Charge transfer with three strictly correlated electrons on 9 sites of a triangular lattice

A finite lattice model has three electrons, at most one per site. Along two unit vectors at 60°, the sites are A (0,0), B (1,0), C (2,0), D (0,1), E (1,1), F (2,1), G (0,2), H (1,2), J (0,3):

  A B C
   D E F
    G H
     J

The Coulomb pair energy 60/r is rounded to w = 60, 35, 30, 23, 20 at squared distances r² = 1, 3, 4, 7, 9. For 0 ≤ x ≤ 0.5 the mean occupations are ρ = A 0.2, B 0.4, C 0.3, D 0.6 − x, E 0.5, F 0.5 − x, G 0.4, H 0.1 + x, J x. A plan is a mixture of configurations (lists of occupied sites) with these means, and V(x) is the least mean repulsion of any plan.

The pair energies are
   B  C  D  E  F  G  H  J
A 60 30 60 35 23 30 23 20
B    60 60 60 35 35 30 23
C       35 60 60 30 35 23
D          60 30 60 35 30
E             60 60 60 35
F                35 60 30
G                   60 60
H                      60

Lower bounds. For a potential u on the sites, let c be the least of repulsion minus summed u over the 84 configurations. Averaging over a plan gives V(x) ≥ c + Σ u_i ρ_i(x), a line of slope u_H + u_J − u_D − u_F. Each u below is optimal at the stated x, and a configuration that attains c is in brackets.
1. At x = 0, u = (23, 51, 33, 55, 76, 28, 35, 26, 0) has c = 118 − 127 = −9 (AEF) and Σuρ = 136.5 − 57x, so V ≥ 127.5 − 57x.
2. At x = 0.5, u = (0, 28, 28, 35, 76, 35, 55, 65, 37) has c = 118 − 141 = −23 (AEH) and Σuρ = 124.6 + 32x, so V ≥ 101.6 + 32x.
3. Lines 1 and 2 cross at x ≈ 0.29, where u = (0, 28, 25, 35, 73, 25, 52, 45, 17) has c = 125 − 125 = 0 (AEG) and Σuρ = 114 + 2x, so V ≥ 114 + 2x.
4. Lines 1 and 3 cross at x ≈ 0.23, where u = (0, 28, 25, 35, 73, 25, 35, 28, 0) has c = 125 − 108 = 17 (AEG) and Σuρ = 105.5 − 32x, so V ≥ 122.5 − 32x.
5. Lines 2 and 3 cross at x ≈ 0.41, where u = (0, 28, 28, 35, 76, 35, 55, 55, 27) has c = 118 − 131 = −13 (AEH) and Σuρ = 123.6 + 12x, so V ≥ 110.6 + 12x.
6. Lines 3 and 5 cross at x = 0.34, where u = (0, 28, 28, 35, 76, 31, 55, 51, 23) has c = 118 − 127 = −9 (AEH) and Σuρ = 121.2 + 8x, so V ≥ 112.2 + 8x.

Upper bounds. At both ends, and wherever the highest line changes, a plan attains it:
x = 0: 0.2 AEG + 0.2 BDF + 0.2 BFG + 0.2 CDE + 0.1 CDH + 0.1 DEF costs 0.2·125 + 0.2·125 + 0.2·105 + 0.2·155 + 0.1·105 + 0.1·150 = 127.5.
Lines 1 and 4, x = 5/25 = 0.2: 0.3 CDH + 0.2 AEG + 0.2 BEJ + 0.2 BFG + 0.1 DEF costs 0.3·105 + 0.2·125 + 0.2·118 + 0.2·105 + 0.1·150 = 116.1.
Lines 4 and 3, x = 8.5/34 = 0.25: 0.25 BFG + 0.25 CDH + 0.15 BEJ + 0.1 AEG + 0.1 AEH + 0.1 DEJ + 0.05 CEG costs 0.25·105 + 0.25·105 + 0.15·118 + 0.1·125 + 0.1·118 + 0.1·125 + 0.05·150 = 114.5.
Lines 3 and 6, x = 1.8/6 = 0.3: 0.2 BFG + 0.2 CDH + 0.1 AEH + 0.1 AEJ + 0.1 BEJ + 0.1 BGH + 0.1 CEG + 0.1 DEJ costs 0.2·105 + 0.2·105 + 0.1·118 + 0.1·90 + 0.1·118 + 0.1·125 + 0.1·150 + 0.1·125 = 114.6.
Lines 6 and 5, x = 1.6/4 = 0.4: 0.3 BGH + 0.2 CEJ + 0.1 AEH + 0.1 AEJ + 0.1 BFG + 0.1 CDH + 0.1 DEJ costs 0.3·125 + 0.2·118 + 0.1·118 + 0.1·90 + 0.1·105 + 0.1·105 + 0.1·125 = 115.4.
Lines 5 and 2, x = 9/20 = 0.45: 0.4 BGH + 0.2 CEJ + 0.15 AEJ + 0.1 CDH + 0.05 AEH + 0.05 DEJ + 0.05 EFJ costs 0.4·125 + 0.2·118 + 0.15·90 + 0.1·105 + 0.05·118 + 0.05·125 + 0.05·125 = 116.
x = 0.5: 0.4 BGH + 0.2 AEJ + 0.2 CEJ + 0.1 CDH + 0.1 EHJ costs 0.4·125 + 0.2·90 + 0.2·118 + 0.1·105 + 0.1·155 = 117.6.
Mixing neighbouring plans attains it in between, so V is exact throughout. Its greatest sag below its end-to-end chord is 8.05, and relative to that the largest gap was 46% with 2 lines, 9.1% with 3 or 4 and 3.0% with 5.

At a kink two potentials are optimal, so their difference stops a combination of counts n from fluctuating:
x | slope | in every optimal plan
0.2 | −57 → −32 | 25n(H) + 23n(GJ) + 20n(EF) + 15n(C) + 3n(D) = 43, and also n(ABD) = 1
0.25 | −32 → 2 | n(GHJ) = 1
0.3 | 2 → 8 | 2n(FHJ) + n(CEG) = 3
0.4 | 8 → 12 | n(FHJ) = 1
0.45 | 12 → 32 | n(HJ) = 1
For any bias b between −32 and 2, V(x) − bx is least at x = 0.25.